Three qubits on a triangle with YY coupling, and two modes with transverse coupling

With Pauli matrices X, Y, Z and untruncated oscillators a and b, in units of a's quantum,
H = 1.5(Z₁ + Z₂ + Z₃) + 0.25(Y₁Y₂ + Y₁Y₃ + Y₂Y₃) + a†a + 0.5b†b + (0.2(X₁ + X₃) − 0.4X₂)(a + a†) + 0.3(X₁ − X₃)(b + b†).
Bound the ground energy E from below, by sums of squares and by constraints on the ground state's moments.

Bounds are rounded outwards (lower ones down, upper ones up). Gaps and percentages come from the printed numbers.

H is real and commutes with Z₁Z₂Z₃(−1)^(a†a + b†b) and the relabelling (3 → 1, 1 → 3, b → −b). A Ritz state with up to 8 quanta gives E ≤ −4.64832457, which is S ≈ 0.120 below the uncoupled level at −4.5287. Dropping the squares A†A with A = 0.2(X₁ + X₃) − 0.4X₂ + a and 0.5A†A with A = 0.6(X₁ − X₃) + b leaves −0.6 + 1.5(Z₁ + Z₂ + Z₃) + 0.16(X₁X₂ + X₂X₃) + 0.25(Y₁Y₂ + Y₁Y₃ + Y₂Y₃) + 0.28X₁X₃, so E ≥ −5.1028, a gap of 3.8 S.

Any other squares A†A may be dropped too, if what remains acts on the qubits alone. Letting A combine a, a†, b, b† and qubit operators of the same symmetry gives −4.6500, closing 99.6% of that gap. No single further pair of terms, a symmetrized Pauli operator times a lowering and a raising operator, gains much.

Pruned and rounded, such a certificate is H = R + Σ Qᵢⱼvᵢ†vⱼ, with Q positive semidefinite and given by its lower triangle:
v = (X₁ + X₃, i(Y₁ + Y₃), X₂, iY₂, a, a†),
Q = [0.13; −0.114, 0.105; −0.258, 0.229, 0.518; 0.229, −0.207, −0.458, 0.416; 0.128, −0.068, −0.256, 0.135, 0.953; 0.072, −0.068, −0.144, 0.135, 0, 0.047].
v = (X₁ − X₃, i(Y₁ − Y₃), b, b†),
Q = [0.388; −0.344, 0.312; 0.174, −0.118, 0.45; 0.126, −0.118, 0, 0.05].
Expanding reproduces H's terms with oscillators, here up to adjoints and relabelling:
X₁a: 0.128 + 0.072 = 0.2
X₂a: −0.256 − 0.144 = −0.4
X₁b: 0.174 + 0.126 = 0.3
a†a: 0.953 + 0.047 = 1
b†b: 0.45 + 0.05 = 0.5
iY₁a: 0.068 − 0.068 = 0
iY₂a: −0.135 + 0.135 = 0
iY₁b: 0.118 − 0.118 = 0
What remains is R = −2.901 + 0.584(Z₁ + Z₂ + Z₃) + 0.516(X₁X₂ + X₁X₃ + X₂X₃) + 0.664(Y₁Y₂ + Y₁Y₃ + Y₂Y₃), whose lowest eigenvalue gives E ≥ −4.667. This short version closes 96% of the first gap.

Allowing every A that is linear in the oscillators is the same as minimizing ⟨H⟩ over moments of degree 2 with all ⟨A†A⟩ ≥ 0, and gives −4.6483287. An eigenstate also has ⟨[H, O]⟩ = 0.
A ground state has ⟨O†[H, O]⟩ ≥ 0 as well, since O cannot lower its energy. The cases that limit the fourth moments are
O = a²: ⟨0.4(X₁a†²a + X₃a†²a) − 0.8X₂a†²a + 2a†²a²⟩ ≤ 0.
O = ab: ⟨0.3(X₁a†b†a − X₃a†b†a) + 0.2(X₁a†b†b + X₃a†b†b) − 0.4X₂a†b†b + 1.5a†b†ab⟩ ≤ 0.
O = b²: ⟨0.6(X₁b†²b − X₃b†²b) + b†²b²⟩ ≤ 0.

In the table O runs over the products whose commutator fits the degree, and ⟨Oᵢ†[H, Oⱼ]⟩ is a positive matrix. A row keeps the bound from a subset of its constraints if that came out higher.
constraints | moments | lower bound | gap/S | time
degree 2: squares | 137 | −4.6483287 | 3.4e-5 | 50 ms
and [H, O] | 137 | −4.6483258 | 1.0e-5 | 60 ms
and O†[H, O] | 137 | −4.6483257 | 9.4e-6 | 0.4 s
degree 4: squares alone | 595 | −4.6483287 | 3.4e-5 | 1 s
and O†[H, O] for O = a², ab, b² | 595 | −4.64832530 | 6.1e-6 | 2 s
and [H, O] | 595 | −4.64832483 | 2.2e-6 | 2 s
and O†[H, O] | 595 | −4.64832483* | 2.2e-6 | 20 s
*Proved, but the solver was too inaccurate to tell whether these constraints give more.
Squares of degree 4 alone gain nothing, as their quartic terms cannot cancel. The solver's residuals are bounded with the ground state's ‖aᵏψ‖ ≤ 0.8ᵏ and ‖bᵏψ‖ ≤ 1.2ᵏ, which follow from taking those powers for O. Maximizing ⟨H⟩ under the last row's constraints gives E ≤ −4.648281 with no trial state.

With ⟨H⟩ held below the Ritz bound, the sixth row encloses these moments of the equal mixture of ground states:
moment | first row's optimum (uncertified) | proved
⟨Z₁⟩ | −0.971 | [−0.9709, −0.9708]
⟨Z₂⟩ | −0.973 | [−0.9729, −0.9728]
⟨Y₁Y₂⟩ | −0.069 | [−0.0686, −0.0685]
⟨Y₁Y₃⟩ | −0.071 | [−0.0713, −0.0712]
⟨X₁a⟩ | −0.056 | [−0.0559, −0.0558]
⟨X₂a⟩ | 0.112 | [0.1117, 0.1118]
⟨X₁b⟩ | −0.108 | [−0.1084, −0.1083]
⟨a²⟩ | 0.067 | [0.0670, 0.0671]
⟨a†a⟩ | 0.022 | [0.0219, 0.0220]